Diffusion coefficient of a lattice gas whose particles have two internal states

Each site of an infinite chain is empty (0) or holds one particle, in state X or Y. Strings of adjacent sites change at these rates:
X0 ⇌ 0X: 4 both ways
XY ⇌ YX: 1 both ways
X0 ⇌ 0Y: 1/2 forward, 1/4 back
0X ⇌ Y0: 1/2 forward, 1/4 back
In equilibrium the sites are independent, and 0, X, Y have probabilities 1/4, 1/4, 1/2. Particles are conserved, so there is no gap: if nothing else is conserved, hydrodynamics predicts that a wave of small wave number k relaxes at the rate Dk². Bound the Green–Kubo coefficient D.

Bounds are rounded outwards (lower ones down, upper ones up). Percentages come from the printed bounds, and the one after “at least” is rounded down.

The density is 3/4, and the particle number's variance per site is χ = 3/16. By the Varadhan–Spohn formula, Dχ is the infimum of ΣPc(d + δG)². The sum is over the forward moves, of probability P, rate c and particle displacement d, and δG is the change in any weighted count G of local patterns. G = 0 gives Dχ ≤ (1/16)(4) + (1/16)(1/2) + (1/16)(1/2) = 5/16, so D ≤ 5/3.

Upper bounds. Let N count a pattern, with * for any site. Scaling one count optimally removes b²/A, where b = ΣPc·d·δG and A = ΣPc·δG². For G = N(XY) − N(YX), the flux Pc splits by (d, δG), apart from (0, 0), as (−1, −1): 3/256, (−1, 0): 1/64, (−1, 1): 1/256, (0, −2): 1/128, (0, −1): 3/64, (1, −1): 1/256, (1, 0): 5/64, (1, 1): 35/256, (1, 2): 1/16. The distinct gains from a pattern of up to 3 sites that contains no 0, alone or less its mirror image:
G | b | A | D ≤
N(XY) | 17/128 | 13/64 | 1.204
N(XXY) | 17/512 | 143/2048 | 1.583
N(XYY) | 17/256 | 57/512 | 1.456
N(XY) − N(YX) | 17/64 | 31/64 | 0.8898
N(XXY) − N(YXX) | 17/256 | 25/256 | 1.426
N(XYY) − N(YYX) | 17/128 | 27/128 | 1.221
Together, N(XY) − N(YX), N(X*Y) − N(Y*X) and N(XYY) − N(YYX) have A = [[248,−96,104], [−96,204,23], [104,23,108]]/512 and b = (17/64, 0, 17/128). The weights −A⁻¹b = (−0.797, −0.400, 0.223) remove b·A⁻¹b, and give D ≤ 0.6959.

Lower bounds. Take other reversible rates a, of either sign, on the same moves, such that forward minus backward rates in a window equal h(window less its last site) − h(window less its first). Then ΣPa·δG = 0 for every G, and Cauchy–Schwarz gives Dχ ≥ (ΣPad)²/Σ(Pa²/c).
With each rule padded to 2 sites, take a = 3 for X0→0X, 5 for XY→YX, 4 for X0→0Y, −4 for 0X→Y0. Then h = 7[X] + 2[Y], where brackets test a pattern. So Dχ ≥ (11/16)²/(465/64), and D ≥ 0.3469.
With each rule padded to 4 sites, take a = 7 for 0X00→00X0, 4 for 0X0X→00XX, 4 for 0X0Y→00XY, 4 for XX00→X0X0, 1 for XX0X→X0XX, 1 for XX0Y→X0XY, 4 for YX00→Y0X0, 1 for YX0X→Y0XX, 1 for YX0Y→Y0XY, 2 for 0XY0→0YX0, 2 for 0XYX→0YXX, 2 for 0XYY→0YXY, 2 for XXY0→XYX0, 2 for XXYX→XYXX, 2 for XXYY→XYXY, 2 for YXY0→YYX0, 2 for YXYX→YYXX, 2 for YXYY→YYXY, 2 for 0X00→00Y0, 4 for 0X0X→00YX, 4 for 0X0Y→00YY, 2 for XX0X→X0YX, 2 for XX0Y→X0YY, 2 for YX0X→Y0YX, 2 for YX0Y→Y0YY, −2 for 00X0→0Y00, −4 for X0X0→XY00, −2 for X0XX→XY0X, −2 for X0XY→XY0Y, −4 for Y0X0→YY00, −2 for Y0XX→YY0X, −2 for Y0XY→YY0Y, and otherwise 0. Then h = 9[*X*] − 5[*XX] − 5[*XY] + [*Y*] + [*YX] + [*YY] + [X*X] + [X*Y] − 5[XX*] + 4[XXX] + 4[XXY] + [XY*] − 2[XYX] − 2[XYY] + [Y*X] + [Y*Y] − 5[YX*] + 4[YXX] + 4[YXY] + [YY*] − 2[YYX] − 2[YYY]. So Dχ ≥ (13/32)²/(1037/512), and D ≥ 0.4345.

Optimizing over all patterns, or all such rates, within a window:
sites | independent choices of a | D ≥ | D ≤ | seconds
2 | 2 | 0.3470 | 0.8898 | <0.01
3 | 2 | 0.3470 | 0.6911 | 0.01
4 | 8 | 0.4362 | 0.6152 | 0.2
5 | 16 | 0.4444 | 0.5831 | 0.9
6 | 54 | 0.4852 | – | 0.5

So 0.4852 ≤ D ≤ 0.5831, a width of 17% of the upper bound. The uncorrelated estimate G = 0 is too high by at least 185%. With the same rates at other densities (a on 5 sites, G on 4):
density | bound from G = 0 | D ≥ | D ≤
1/4 | 1.667 | 1.161 | 1.269
1/2 | 1.667 | 0.7628 | 0.9205
9/10 | 1.667 | 0.2826 | 0.4491
27/28 | 1.667 | 0.2187 | 0.3813